Three qubits on a chain with antisymmetric exchange, and two modes with transverse coupling

With Pauli matrices X, Y, Z and untruncated oscillators a and b, in units of a's quantum,
H = Z₁ + Z₂ + Z₃ + X₁Z₂ − Z₁X₂ + X₂Z₃ − Z₂X₃ + a†a + 2b†b + 0.5(X₁ + X₂ + X₃)(a + a†) + 0.6(X₁ + X₂ + X₃)(b + b†).
Bound the ground energy E from below, by sums of squares and by constraints on the ground state's moments.

Bounds are rounded outwards (lower ones down, upper ones up). Gaps and percentages come from the printed numbers, unless stated otherwise.

H is real. A Ritz state with up to 17 quanta gives E ≤ −5.011248, which is S ≈ 0.947 below the uncoupled level at −4.064. Dropping the squares A†A with A = 0.5(X₁ + X₂ + X₃) + a and 2A†A with A = 0.3(X₁ + X₂ + X₃) + b leaves −1.29 + Z₁ + Z₂ + Z₃ − 0.86(X₁X₂ + X₁X₃ + X₂X₃) + X₁Z₂ − Z₁X₂ + X₂Z₃ − Z₂X₃, so E ≥ −5.7823, a gap of 0.81 S.

Any other squares A†A may be dropped too, if what remains acts on the qubits alone. Letting A combine a, a†, b, b† and qubit operators of the same symmetry gives −5.1176, closing 86% of that gap. Further terms in A, the best pair first, with the runners-up in brackets:
X₁X₃a and X₁X₃a†: −5.0677, 93% closed (in their place, the pair with Z₁Z₂a would reach about −5.0895 and that with Z₂Z₃a −5.0895).
X₁X₃b and X₁X₃b†: −5.0242, 98% closed (in their place, the pair with X₁Z₂X₃b would reach about −5.0487 and that with X₁X₂b −5.0541).

Allowing every A that is linear in the oscillators is the same as minimizing ⟨H⟩ over moments of degree 2 with all ⟨A†A⟩ ≥ 0, and gives −5.0140. An eigenstate also has ⟨[H, O]⟩ = 0, which that optimum violates. Of the most violated cases, these four gain most, with shares from unrounded bounds:
[H, X₁X₃a²] = −X₁a − X₃a − X₁X₂X₃a − 2X₁X₃a² + 2i(X₁Y₃a² + Y₁X₃a²) + 2i(X₁X₂Y₃a² − Y₁X₂X₃a²) has the mean −0.070. Imposed alone, it closes 6.8% of what is left.
[H, X₁X₃ab] = −0.6(X₁a + X₃a) − 0.5(X₁b + X₃b) − 0.6X₁X₂X₃a − 0.5X₁X₂X₃b − 3X₁X₃ab + 2i(X₁Y₃ab + Y₁X₃ab) + 2i(X₁X₂Y₃ab − Y₁X₂X₃ab) has the mean −0.037. Imposed alone, it closes 3.6% of what is left.
[H, X₁a²] = −a − X₁X₂a − X₁X₃a − 2X₁a² + 2iY₁a² − 2iY₁X₂a² has the mean 0.036. Imposed alone, it closes 2.8% of what is left.
[H, X₃a²] = −a − X₁X₃a − X₂X₃a − 2X₃a² + 2iY₃a² + 2iX₂Y₃a² has the mean −0.036. Imposed alone, it closes 2.8% of what is left.
A ground state has ⟨O†[H, O]⟩ ≥ 0 as well, since O cannot lower its energy. The cases that limit the fourth moments are
O = a²: ⟨X₁a†²a + X₂a†²a + X₃a†²a + 2a†²a²⟩ ≤ 0.
O = ab: ⟨0.6(X₁a†b†a + X₂a†b†a + X₃a†b†a) + 0.5(X₁a†b†b + X₂a†b†b + X₃a†b†b) + 3a†b†ab⟩ ≤ 0.
O = b²: ⟨1.2(X₁b†²b + X₂b†²b + X₃b†²b) + 4b†²b²⟩ ≤ 0.

In the table O runs over the products whose commutator fits the degree, and ⟨Oᵢ†[H, Oⱼ]⟩ is a positive matrix. A row keeps the bound from a subset of its constraints if that came out higher.
constraints | moments | lower bound | gap/S | time
degree 2: squares | 491 | −5.0140 | 0.0029 | 0.2 s
and [H, O] | 491 | −5.01149 | 2.6e-4 | 0.3 s
and O†[H, O] | 491 | −5.011284 | 3.8e-5 | 2 s
degree 4: squares alone | 2263 | −5.0140 | 0.0029 | 30 s
and O†[H, O] for O = a², ab, b² | 2263 | −5.0127 | 0.0015 | 30 s
and [H, O] | 2263 | −5.011299 | 5.4e-5 | 40 s
and O†[H, O] | 2263 | −5.011284* | 3.8e-5 | 600 s
*Proved, but the solver was too inaccurate to tell whether these constraints give more.
Squares of degree 4 alone gain nothing, as their quartic terms cannot cancel. The solver's residuals are bounded with the ground state's ‖aᵏψ‖ ≤ 1.5ᵏ and ‖bᵏψ‖ ≤ 0.9ᵏ, which follow from taking those powers for O.

With ⟨H⟩ held below the Ritz bound, the sixth row encloses these moments of the equal mixture of ground states:
moment | first row's optimum (uncertified) | proved
⟨Z₁⟩ | −0.435 | [−0.45, −0.41]
⟨Z₂⟩ | −0.496 | [−0.5027, −0.5018]
⟨Z₃⟩ | −0.435 | [−0.45, −0.41]
⟨X₁Z₂⟩ | −0.204 | [−0.23, −0.20]
⟨Z₁X₂⟩ | 0.344 | [0.33, 0.36]
⟨X₂Z₃⟩ | −0.344 | [−0.36, −0.33]
⟨Z₂X₃⟩ | 0.204 | [0.20, 0.23]
⟨X₁a⟩ | −0.863 | [−0.86, −0.84]
⟨X₂a⟩ | −0.960 | [−0.944, −0.940]